Josephson-coupled rotors on a star with three arms

Each site has an angle θᵢ of period 2π, with Lᵢ = −i∂/∂θᵢ and θᵢⱼ = θᵢ − θⱼ. Enclose the lowest eigenvalue E₀ of
  (a) H = L₁² + 2L₂² + L₃² + L₄² − 60 cos θ₁₂ − 12 cos θ₁₃ − 20 cos θ₁₄
  (b) H = L₁² + 2L₂² + 2L₃² + 2L₄² − 30 cos θ₁₂ − 30 cos θ₁₃ − 30 cos θ₁₄
  (c) H = L₁² + L₂² + L₃² + L₄² − 8 cos θ₁₂ − 8 cos θ₁₃ − 8 cos θ₁₄

Bounds are rounded outwards (lower ones down, upper ones up). Percentages come from the rounded numbers as printed.

(a) For positive ψ, the least value of Hψ/ψ is a lower bound (Barta). Take ln ψ = (5/2) cos θ₁₂ + cos θ₁₃ + (3/2) cos θ₁₄. With aᵢⱼ for its coefficients and sᵢ = Σⱼ aᵢⱼ, Lᵢ²ψ/ψ = Σⱼ aᵢⱼ cos θᵢⱼ − (Σⱼ aᵢⱼ sin θᵢⱼ)², and by Cauchy–Schwarz the square is at most sᵢΣⱼ aᵢⱼ sin²θᵢⱼ. The sites have s = 5, 5/2, 1, 3/2. For H = Σ CᵢLᵢ² − Σ Jᵢⱼ cos θᵢⱼ, a bond with cosine c then contributes at least −aᵢⱼ(Cᵢsᵢ + Cⱼsⱼ)(1 − c²) − [Jᵢⱼ − aᵢⱼ(Cᵢ + Cⱼ)]c:
  1–2: −25(1 − c²) − (105/2)c ≥ −105/2, at c = 1
  1–3: −6(1 − c²) − 10c ≥ −61/6, at c = 5/6
  1–4: −(39/4)(1 − c²) − 17c ≥ −2677/156, at c = 34/39
Adding the minima, E₀ ≥ −4151/52 ≥ −79.8270.

For an upper bound, take cos¹²(θ₁₂/2) cos⁶(θ₁₃/2) cos⁸(θ₁₄/2). These bonds form a tree, so their angles are independent. A power n has ⟨cos θ⟩ = n/(n + 1), and adds n²/(8n − 4) to ⟨L²⟩ at each end. So ⟨H⟩ = 3·(36/23) + 2·(9/11) + 2·(16/15) − 60·(12/13) − 12·(6/7) − 20·(8/9) ≤ −74.9827.

Hence −79.8270 ≤ E₀ ≤ −74.9827, a gap of 28% of the trial energy's height above the classical minimum (92 − 74.9827 = 17.0173). Numerically (uncertified) E₀ ≈ −75.6383, so the lower bound has 86% of the slack.

(b) Take ln ψ = (3/2) cos θ₁₂ + (3/2) cos θ₁₃ + (3/2) cos θ₁₄. The sites have s = 9/2, 3/2, 3/2, 3/2. The bonds give
  1–2, 1–3, 1–4: −(45/4)(1 − c²) − (51/2)c ≥ −51/2, at c = 1
Adding the minima, E₀ ≥ −153/2 = −76.5.

For an upper bound, take cos⁸(θ₁₂/2) cos⁸(θ₁₃/2) cos⁸(θ₁₄/2). So ⟨H⟩ = 3·(16/15) + 3·(16/15) + 3·(16/15) − 30·(8/9) − 30·(8/9) − 30·(8/9) = −352/5 = −70.4.

Hence −76.5 ≤ E₀ ≤ −70.4, a gap of 31% of the trial energy's height above the classical minimum (90 − 70.4 = 19.6). Numerically E₀ ≈ −70.9353, so the lower bound has 91% of the slack.

(c) Take ln ψ = cos θ₁₂ + cos θ₁₃ + cos θ₁₄. The sites have s = 3, 1, 1, 1. The bonds give
  1–2, 1–3, 1–4: −4(1 − c²) − 6c ≥ −25/4, at c = 3/4
Adding the minima, E₀ ≥ −75/4 = −18.75.

For an upper bound, take cos⁴(θ₁₂/2) cos⁴(θ₁₃/2) cos⁴(θ₁₄/2). So ⟨H⟩ = 2·(4/7) + 2·(4/7) + 2·(4/7) − 8·(4/5) − 8·(4/5) − 8·(4/5) = −552/35 ≤ −15.7714.

Hence −18.75 ≤ E₀ ≤ −15.7714, a gap of 36% of the trial energy's height above the classical minimum (24 − 15.7714 = 8.2286). Numerically E₀ ≈ −16.3490, so the lower bound has 81% of the slack.